H beside a point charge of −2 at a separation of 10: bounding the mean distance from B from both sides by a moment bootstrap

An electron moves around two fixed point charges on the z axis: A, of charge 1, at z = −5, and B, of charge −2, at z = 5. Its distances are a from A and b from B. E is the ground-state energy. In atomic units, without the constant Coulomb energy between A and B,
  H = −∇²/2 + V, with V = 2/b − 1/a.
Take it as known from a trial state that E ≤ −0.300896. The trial state's other means are not bounds, however. The task is to bound the mean distance from B in the exact state, without a basis set.

The configurations are |a − b| ≤ 10 ≤ a + b. Let c = (a² + b² − 100)/(2ab), the cosine of the angle between the directions to A and B. The lowest state is unique and has no nodes, so it is a function of a and b. With Δ = ∇²,
  |∇a|² = 1, |∇b|² = 1, ∇a·∇b = c, Δa = 2/a, Δb = 2/b.
The quantity to bound is the mean of O = b. In the trial state, which comes from a large variational calculation, this mean is about 10.19 (computed).

Let ψ be the lowest state, ⟨X⟩ the mean of X with weight |ψ|², and g = ∇ ln ψ. For any function f, ⟨f(H − E)⟩ = 0, which after integrating by parts reads
  ⟨f|g|²/2 + f(V − E) − Δf/4⟩ = 0.
For any vector field Y, integrating by parts gives
  ⟨Y·g + div Y/2⟩ = 0,
where div(h∇v) = ∇h·∇v + hΔv. Here Y and ∇f must stay bounded near the charges, have no jumps, and grow at most like a power, so that no boundary term is left. The bootstrap keeps a few of these identities, forgets that they come from a wave function, and allows any probability distribution of the configuration and of g that satisfies them. The bound is the most extreme mean of any allowed distribution. An identity that this distribution already satisfies can't improve it alone. One that it violates may not either, if other distributions tie with it. To prove a bound, add the identities with multipliers, so that f and Y become sums. Completing the square in g gives
  ⟨f(V − E) − Δf/4 + div Y/2 − |Y|²/(2f)⟩ ≤ 0, provided that f ≥ 0.
As f ≥ 0, this stays true with E raised to −0.300896. Call the function in these brackets U. Then if O + U ≥ C everywhere, ⟨O⟩ ≥ C, and if O − U ≤ C everywhere, ⟨O⟩ ≤ C. “Proved” means that this was verified rigorously for all configurations by Bernstein subdivision. Proved bounds are rounded outwards. Limits are for ε → 0⁺, and a vanishing probability can still add to a mean that is large there. The distributions are rounded, so they meet even the kept identities only to within about 3% of their terms.

Each round scans a list of 27 simple identities for single additions, taking each f with its matching Y. It also looks for groups, by adding all the identities up to some degree and, if they gain, dropping the least useful in turn. It sets aside additions that gain too little, are numerically doubtful, or would bring more than 6 new identities or 14 in all. Of the rest it keeps the one with the largest estimate of ln(old gap/new gap)/(n + 1), even if another has a better bound. Here n is the number of identities added, and the gap is to the trial state's mean of O. Any other additions shown are picked afterwards, and only if their bounds are worse and don't nearly tie. The tests on the distributions also come afterwards, and play no part in the choice.

First the lower bound. Start with (1), (2) and (3):
  (1) f = 1: ⟨|g|²⟩/2 + 2⟨1/b⟩ − ⟨1/a⟩ − E = 0.
  (2) Y = ∇a: ⟨∇a·g⟩ + ⟨1/a⟩ = 0.
  (3) Y = ∇b: ⟨∇b·g⟩ + ⟨1/b⟩ = 0.
With f = 50 and Y = 50∇a, ⟨O⟩ ≥ 10.044 is proved.
The allowed distribution with the smallest ⟨O⟩ is about this one (computed), which no wave function has:
  probability 0.61 at a = 0.99, b = 10.05 (on the side of A), with g = −∇a
  probability 0.25 at a = 2.4, b = 10.1 (on the side of A), with g = −∇a
  probability 0.14 at a = 0.5, b = 10 (on the side of A), with g = −∇a

Round 1. Some of the candidate identities, tested on this distribution with E = −0.300896:
  (4) f = b: ⟨b|g|²⟩/2 − ⟨1/b⟩/2 + 2 − ⟨b/a⟩ − E⟨b⟩ = 0.
    Here the left side is 5.0 − 0.05 + 2.0 − 10.0 + 3.0 ≈ −0.05.
  (5) Y = b∇b: ⟨b∇b·g⟩ + 3/2 = 0.
    Here the left side is −1.05 + 1.50 ≈ 0.45.
  (6) f = a²: ⟨a²|g|²⟩/2 − 3/2 + 2⟨a²/b⟩ − ⟨a⟩ − E⟨a²⟩ = 0.
    Here the left side is 1.04 − 1.50 + 0.41 − 1.27 + 0.62 ≈ −0.70.
  (7) Y = a²∇a: ⟨a²∇a·g⟩ + 2⟨a⟩ = 0.
    Here the left side is −2.07 + 2.55 ≈ 0.48.
  (8) Y = a²∇b: ⟨a²∇b·g⟩ + ⟨a²/b⟩ + ⟨ac⟩ = 0.
    Here the left side is −0.291 + 0.206 + 0.158 ≈ 0.073.
  (9) f = ab: ⟨ab|g|²⟩/2 − ⟨a/b⟩/2 − ⟨b/a⟩/2 + 2⟨a⟩ − ⟨b⟩ − ⟨c⟩/2 − E⟨ab⟩ = 0.
    Here the left side is 6.4 − 0.06 − 5.0 + 2.5 − 10.1 − 0.05 + 3.9 ≈ −2.4.
  (10) Y = ab∇a: ⟨ab∇a·g⟩ + 3⟨b⟩/2 + ⟨ac⟩/2 = 0.
    Here the left side is −12.8 + 15.1 + 0.08 ≈ 2.4.
  (11) Y = ab∇b: ⟨ab∇b·g⟩ + 3⟨a⟩/2 + ⟨bc⟩/2 = 0.
    Here the left side is −1.59 + 1.91 + 0.53 ≈ 0.85.
  (12) f = b²: ⟨b²|g|²⟩/2 − 3/2 − ⟨b²/a⟩ + 2⟨b⟩ − E⟨b²⟩ = 0.
    Here the left side is 51 − 2 − 101 + 20 + 30 ≈ −2.
  (13) Y = b²∇a: ⟨b²∇a·g⟩ + ⟨b²/a⟩ + ⟨bc⟩ = 0.
    Here the left side is −101 + 101 + 1 ≈ 1.
  (14) Y = b²∇b: ⟨b²∇b·g⟩ + 2⟨b⟩ = 0.
    Here the left side is −10.6 + 20.1 ≈ 9.5.
  (15) f = a: ⟨a|g|²⟩/2 − ⟨1/a⟩/2 − 1 + 2⟨a/b⟩ − E⟨a⟩ = 0.
    Here the left side is 0.64 − 0.50 − 1.00 + 0.25 + 0.38 ≈ −0.23.
  (16) Y = a∇a: ⟨a∇a·g⟩ + 3/2 = 0.
    Here the left side is −1.27 + 1.50 ≈ 0.23.
  (17) Y = a∇b: ⟨a∇b·g⟩ + ⟨a/b⟩ + ⟨c⟩/2 = 0.
    Here the left side is −0.158 + 0.126 + 0.052 ≈ 0.020.
Adding identities to those kept so far would give (computed):
  (4) and (5): ⟨O⟩ ≥ 10.081
  (6), (7) and (8): no gain (meaning under about 1% of what is left to gain)
  (9), (10) and (11): no gain
  (12), (13) and (14): ⟨O⟩ ≥ 10.077
  (15), (16) and (17): no gain
Keep (4) and (5). Leaving one of them out would give, for example (computed):
  (4) alone: no gain
With f = 52.47 + 0.05b and Y = 53∇a + (0.1b − 1.05)∇b, ⟨O⟩ ≥ 10.076 is proved.
The allowed distribution with the smallest ⟨O⟩ is about this one (computed), which no wave function has:
  probability 0.35 at a = 0.75, b = 10.75 (on the axis, on the side of A), with g = −∇a − 0.00047∇b
  probability 0.33 at a = 0.7, b = 9.3 (between A and B, on the side of A), with g = −∇a + 0.0023∇b
  probability 0.32 at a = 4.7, b = 10.1 (on the side of A), with g = −∇a + 0.00076∇b

Round 2. Some of the candidate identities, tested on this distribution with E = −0.300896:
  (18) Y = b∇a: ⟨b∇a·g⟩ + ⟨b/a⟩ + ⟨c⟩/2 = 0.
    Here the left side is −10.1 + 10.1 + 0.05 ≈ 0.05.
  (16) as above.
    Here the left side is −2.00 + 1.50 ≈ −0.50.
  (17) as above.
    Here the left side is −0.412 + 0.198 + 0.051 ≈ −0.163.
  (14) as above.
    Here the left side is −20.1 + 20.1 ≈ 0.0.
  (9) as above.
    Here the left side is 10.1 − 0.10 − 5.0 + 4.0 − 10.1 − 0.05 + 6.1 ≈ 5.0.
  (11) as above.
    Here the left side is −4.51 + 3.00 + 0.76 ≈ −0.75.
  (15) as above.
    Here the left side is 1.00 − 0.50 − 1.00 + 0.40 + 0.60 ≈ 0.50.
Adding identities to those kept so far would give (computed):
  (18): no gain
  (9), (11), (14), (16), (17) and (18): ⟨O⟩ ≥ 10.140
  (16): no gain
  (15), (16) and (17): ⟨O⟩ ≥ 10.095
Keep (9), (11), (14), (16), (17) and (18). Leaving one of them out would give, for example (computed):
  (9), (11), (16), (17) and (18) alone: ⟨O⟩ ≥ 10.124
  (9), (14), (16), (17) and (18) alone: ⟨O⟩ ≥ 10.105
With f = 57.648 − 2.85b + 0.05ab and Y = (52.4 + 0.52a − 2.3b)∇a + (−5.06 − 0.8a + 0.752b + 0.07ab − 0.032b²)∇b, ⟨O⟩ ≥ 10.138 is proved.
One more round was tried, but did not end in a better proved bound.

Now the upper bound. Start with (1), (2) and (3).
No bound is found with these alone, so the search first adds (12), (13) and (14).
With f = 4.05 + 0.201b² and Y = (11.2 + 0.13b²)∇a + (0.03 − 0.002b²)∇b, ⟨O⟩ ≤ 10.247 is proved.
The allowed distribution with the largest ⟨O⟩ is about this one (computed), which no wave function has:
  probability 0.707 at a = 1.18, b = 10.68 (on the side of A), with g = −0.965∇a + 0.0073∇b
  probability 0.29 at a = 0.74, b = 9.26 (between A and B, on the side of A), with g = −1.05∇a + 0.0066∇b
  probability 0.003 at a = 6.5, b = 3.5 (between A and B, on the side of B), with g = −1.96∇a − 0.00084∇b

Round 1. Some of the candidate identities, tested on this distribution with E = −0.300896:
  (4) as above.
    Here the left side is 5.0 − 0.05 + 2.0 − 10.0 + 3.1 ≈ 0.05.
  (18) as above.
    Here the left side is −10.1 + 10.0 + 0.07 ≈ −0.03.
  (5) as above.
    Here the left side is −1.55 + 1.50 ≈ −0.05.
  (10) as above.
    Here the left side is −10.8 + 15.4 + 0.1 ≈ 4.7.
  (17) as above.
    Here the left side is −0.223 + 0.107 + 0.070 ≈ −0.046.
Adding identities to those kept so far would give (computed):
  (4), (5) and (18): ⟨O⟩ ≤ 10.236
  (10): ⟨O⟩ ≤ 10.213
  (5): ⟨O⟩ ≤ 10.243
  (17): ⟨O⟩ ≤ 10.226
Keep (10). With f = 5.89 + 0.198b² and Y = (13.4 + 0.0069ab + 0.123b²)∇a + (−0.07 − 0.002b²)∇b, ⟨O⟩ ≤ 10.214 is proved.
The allowed distribution with the largest ⟨O⟩ is about this one (computed), which no wave function has:
  probability 0.725 at a = 1.05, b = 10.51 (on the side of A), with g = −0.975∇a + 0.01∇b
  probability 0.25 at a = 0.82, b = 9.18 (between A and B, on the side of A), with g = −1.05∇a + 0.011∇b
  probability 0.017 at a = 25, b = 15 (on the axis, on the side of B), with g = −0.866∇a + 0.01∇b
  probability 0.008 at a = 4, b = 6 (between A and B, on the side of A), with g = −1.38∇a + 0.011∇b

Round 2. Some of the candidate identities, tested on this distribution with E = −0.300896:
  (15) as above.
    Here the left side is 0.66 − 0.50 − 1.00 + 0.26 + 0.43 ≈ −0.15.
  (16) as above.
    Here the left side is −1.36 + 1.50 ≈ 0.14.
  (17) as above.
    Here the left side is −0.483 + 0.128 + 0.069 ≈ −0.286.
  (5) as above.
    Here the left side is −1.53 + 1.50 ≈ −0.03.
  (4) as above.
    Here the left side is 5.0 − 0.05 + 2.0 − 10.1 + 3.1 ≈ −0.05.
Adding identities to those kept so far would give (computed):
  (15), (16) and (17): ⟨O⟩ ≤ 10.2073
  (5): ⟨O⟩ ≤ 10.2122
  (17): ⟨O⟩ ≤ 10.2076
  (4) and (16): ⟨O⟩ ≤ 10.2050
Keep (4) and (16). Leaving one of them out would give, for example (computed):
  (16) alone: ⟨O⟩ ≤ 10.2106
  (4) alone: no gain
With f = 19.299 + 1.3b + 0.1515b² and Y = (35.45 + 0.1a − 0.0005ab + 0.12b²)∇a + (−0.533 − 0.002b²)∇b, ⟨O⟩ ≤ 10.2059 is proved.
The allowed distribution with the largest ⟨O⟩ is about this one (computed), which no wave function has:
  probability 0.762 at a = 1.48, b = 10.61 (on the side of A), with g = −0.979∇a + 0.015∇b
  probability 0.17 at a = 1.65, b = 8.35 (between A and B, on the side of A), with g = −1.08∇a + 0.017∇b
  probability 0.062 at a = 0.165, b = 9.835 (between A and B, on the side of A), with g = −1.01∇a + 0.016∇b
  probability 0.003 at a = 15, b = 20 (on the side of A), with g = −0.801∇a + 0.013∇b
  probability 0.003 at a = 19, b = 9 (on the axis, on the side of B), with g = −1.09∇a + 0.016∇b

Round 3. Some of the candidate identities, tested on this distribution with E = −0.300896:
  (5) as above.
    Here the left side is −1.49 + 1.50 ≈ 0.01.
  (9) as above.
    Here the left side is 7.7 − 0.07 − 5.0 + 3.0 − 10.2 − 0.07 + 4.8 ≈ 0.2.
  (11) as above.
    Here the left side is −3.82 + 2.28 + 0.93 ≈ −0.61.
  (6) as above.
    Here the left side is 1.90 − 1.50 + 0.73 − 1.52 + 1.17 ≈ 0.78.
  (15) as above.
    Here the left side is 0.75 − 0.50 − 1.00 + 0.30 + 0.46 ≈ 0.01.
  (17) as above.
    Here the left side is −0.276 + 0.150 + 0.066 ≈ −0.060.
Adding identities to those kept so far would give (computed):
  (5): ⟨O⟩ ≤ 10.2042
  (9) and (11): no gain
  (6) and (11): ⟨O⟩ ≤ 10.1940
  (15) and (17): no gain
Keep (6) and (11). Leaving one of them out would give, for example (computed):
  (11) alone: no gain
  (6) alone: no gain
With f = 18.2296 + 1.5b − 0.036a² + 0.1261b² and Y = (30.74 − 0.008a − 0.004ab + 0.151b²)∇a + (−0.3515 − 0.09ab + 0.0041b²)∇b, ⟨O⟩ ≤ 10.1942 is proved.
The allowed distribution with the largest ⟨O⟩ is about this one (computed), which no wave function has:
  probability 0.344 at a = 1.02, b = 10.47 (on the side of A), with g = −0.99∇a + 0.018∇b
  probability 0.24 at a = 1.17, b = 10.47 (on the side of A), with g = −0.99∇a + 0.021∇b
  probability 0.18 at a = 2.86, b = 9.27 (on the side of A), with g = −1.02∇a + 0.056∇b
  probability 0.17 at a = 0.92, b = 9.08 (between A and B, on the side of A), with g = −1.02∇a + 0.018∇b
  probability 0.057 at a = 3.7, b = 13.7 (on the axis, on the side of A), with g = −0.95∇a + 0.067∇b
  probability 0.009 at a = 0.05, b = 9.95 (between A and B, on the side of A), with g = −∇a − 0.00021∇b

Round 4. Some of the candidate identities, tested on this distribution with E = −0.300896:
  (17) as above.
    Here the left side is −0.222 + 0.149 + 0.069 ≈ −0.004.
  (19) f = ab²: ⟨ab²|g|²⟩/2 − 3⟨a⟩/2 − ⟨b²/a⟩/2 + 2⟨ab⟩ − ⟨b²⟩ − ⟨bc⟩ − E⟨ab²⟩ = 0.
    Here the left side is 79 − 2 − 50 + 31 − 105 − 2 + 50 ≈ 1.
  (20) Y = ab²∇b: ⟨ab²∇b·g⟩ + 2⟨ab⟩ + ⟨b²c⟩/2 = 0.
    Here the left side is −45.4 + 31.4 + 12.3 ≈ −1.7.
  (8) as above.
    Here the left side is −0.600 + 0.297 + 0.298 ≈ −0.005.
  (21) Y = ab²∇a: ⟨ab²∇a·g⟩ + 3⟨b²⟩/2 + ⟨abc⟩ = 0.
    Here the left side is −162 + 158 + 4 ≈ 0.
  (5) as above.
    Here the left side is −1.49 + 1.50 ≈ 0.01.
Adding identities to those kept so far would give (computed):
  (17): no gain
  (8): no gain
  (19), (20) and (21): ⟨O⟩ ≤ 10.1923
  (5): ⟨O⟩ ≤ 10.1938
Keep (19), (20) and (21). Leaving one of them out would give, for example (computed):
  (19) and (20) alone: ⟨O⟩ ≤ 10.1930
  (19) and (21) alone: ⟨O⟩ ≤ 10.1927
With f = 30.0495 + 2.9b − 0.052a² + 0.0443b² + 0.007ab² and Y = (49.63 − 0.07a + 0.0174ab + 0.142b² + 0.005ab²)∇a + (−0.789 − 0.108ab + 0.00534b² − 0.001ab²)∇b, ⟨O⟩ ≤ 10.1926 is proved.

Together, 10.138 ≤ ⟨O⟩ ≤ 10.1926.